Bounds from closed walks for the Hubbard model on the chain at n = 1

Spin-½ electrons move on an infinite one-dimensional lattice. The bonds are j–(j+1). Each site has two bonds.

  H = −Σ_bonds t T_ij + Σ_sites U d_i,

with T_ij = Σ_σ (c†_iσ c_jσ + h.c.), n_i = n_i↑ + n_i↓ and d_i = n_i↑ n_i↓. Here t = 1 and U = 16. There is n = 1 electron per site, and e is the ground-state energy per site. What do closed walks prove about e and ⟨d⟩?

Bounds are rounded outwards (lower ones down, upper ones up), and quadrature weights so that they add up to 1. Gaps come from the printed bounds, as does the percentage after “at least”, which is rounded down.

The Langer–Mattis bound. The lattice is bipartite, so averaging over particle–hole conjugation makes every ⟨n_iσ⟩ = ½. Then b_iσ = (2n_i,−σ − 1)c_iσ has {b, b†} = 1 and ⟨{c, b†}⟩ = 0, so c and b obey Pauli's principle as two orbitals would. Since d = (c†b + b†c)/4 + n_σ/2, H is quadratic in them apart from U/4 per site, and a level ε of the hopping matrix gives the block [[ε, 2], [2, 0]] for each spin. Filling the negative levels gives
  e ≥ 4 − avg √(ε² + 16),
where avg is the mean over that matrix's spectrum. The Fermi sea in a staggered magnetic field ±Δ has ⟨d_i⟩ = ¼ − m_i², m_i being its staggered shift of ⟨n_i↑⟩. With |U|m² ≥ 2Δm − Δ²/|U|,
  e ≤ 4 + Δ²/16 − avg √(ε² + Δ²).

The band is ε = −2 cos k. Let w count the walks of j steps to each site. Then Σw², averaged over the start, is M_2j = avg ε^2j.
  From the origin, by j:
    1: 1 on (−1), (1). Σw² = 2.
    2: 2 on (0); 1 on (−2), (2). Σw² = 6.
    3: 3 on (−1), (1); 1 on (−3), (3). Σw² = 20.
    4: 6 on (0); 4 on (−2), (2); 1 on (−4), (4). Σw² = 70.
    5: 10 on (−1), (1); 5 on (−3), (3); 1 on (−5), (5). Σw² = 252.
    6: 20 on (0); 15 on (−2), (2); 6 on (−4), (4); 1 on (−6), (6). Σw² = 924.
So M_2 = 2, M_4 = 6, M_6 = 20, M_8 = 70, M_10 = 252 and M_12 = 924.

In x = ε², the square root has negative even derivatives and positive odd ones. So Gauss's quadrature overestimates its mean, and Radau's, with an extra node at x = 0, underestimates it.
  One Gauss node, at M_2: e ≥ 4 − √(2 + 16) ≥ −0.2427.
  One Radau node, at M_4/M_2 = 3 with weight M_2²/M_4 = 2/3, and Δ = 7.9: 4 + 3.900625 − (1/3) × 7.9 − (2/3)√(3 + 62.41) gives e ≤ −0.1244.
More nodes are zeros of the orthogonal polynomials P_(j+1) = εP_j − a_j P_(j−1), with a_j = 2, 1, 1, 1, 1, 1. Each sum is of weight × square root, and its bound is certified from unrounded values.
  Gauss, to M_6: x² − 4x + 2 = 0 at 0.58579 and 3.41421; 0.50000 × 4.07257 + 0.50000 × 4.40616 ≈ 4.23937, so e ≥ −0.2394.
  Radau, to M_8, Δ = 7.9: x² − 5x + 5 = 0 at 1.38197 and 3.61803; 0.20000 × 7.90000 + 0.40000 × 7.98699 + 0.40000 × 8.12576 ≈ 8.02510, so e ≤ −0.1244.
  Gauss, to M_10: x³ − 6x² + 9x − 2 = 0 at 0.26795, 2.00000 and 3.73205; 0.33334 × 4.03335 + 0.33333 × 4.24264 + 0.33333 × 4.44208 ≈ 4.23935, so e ≥ −0.2394.
  Radau, to M_12, Δ = 7.9: x³ − 7x² + 14x − 7 = 0 at 0.75302, 2.44504 and 3.80194; 0.14286 × 7.90000 + 0.28572 × 7.94752 + 0.28571 × 8.05326 + 0.28571 × 8.13707 ≈ 8.02510, so e ≤ −0.1244.
Walks of 16, 24 or 32 steps give −0.2394 ≤ e ≤ −0.1244, in <0.1 s. By Radau's rule the lower formula is at most −0.2393.

Anderson's bound instead spreads one cell of H − μN over equivalent terms of an operator h on the sites 0 1 2 3 4 5, numbered from 1, and takes its lowest level over all particle numbers. The best weights, at μ = 8, round to
  h = −0.17(T_12 + T_56)/2 − 0.5(T_23 + T_45)/2 − 0.33 T_34 − 0.01(d_1 + d_6)/2 + 5.34(d_2 + d_5)/2 + 10.67(d_3 + d_4)/2 + 0.01(n_1 + n_6)/2 − 2.67(n_2 + n_5)/2 − 5.34(n_3 + n_4)/2.
With 0, 1, 2, … electrons the lowest levels are about 0.00, −3.04, −5.52, −6.86, −8.177, −8.175, −8.177, −8.170, −8.167, −6.85, −5.51, −3.03, 0.00. The proved minimum gives e ≥ −8.1769 + 8 = −0.1769.
Below, U varies, and the best bounds' gap is relative to |upper bound|.
U | Langer–Mattis | cluster | upper bound | gap
4 | −0.6777 | −0.6117 | −0.4688 | 30%
8 | −0.4321 | −0.3417 | −0.2458 | 39%
16 | −0.2394 | −0.1769 | −0.1244 | 42%
32 | −0.1236 | −0.0894 | −0.0623 | 43%
64 | −0.0624 | −0.0448 | −0.0312 | 44%
The cluster is better in every row. At large U the two formulas tend to −4/|U| and −2/|U|.

At U = 16, a matrix-product state of bond dimension 100 improves the upper bound to −0.1707, so at least 40% of the gap between the two 32-step bounds lies on the upper side. Thus −0.1769 ≤ e ≤ −0.1707. The lower bound comes from the cluster, as worked above. Since e is concave in U with slope ⟨d⟩, the chord to U = 32 gives ⟨d⟩ ≥ (−0.0894 + 0.1707)/16 ≥ 0.005, and that to U = 8 gives ⟨d⟩ ≤ (−0.1707 + 0.3417)/8 ≤ 0.022. Uncertified, the lower formula's slope is 0.014, and the best trial state has 0.010.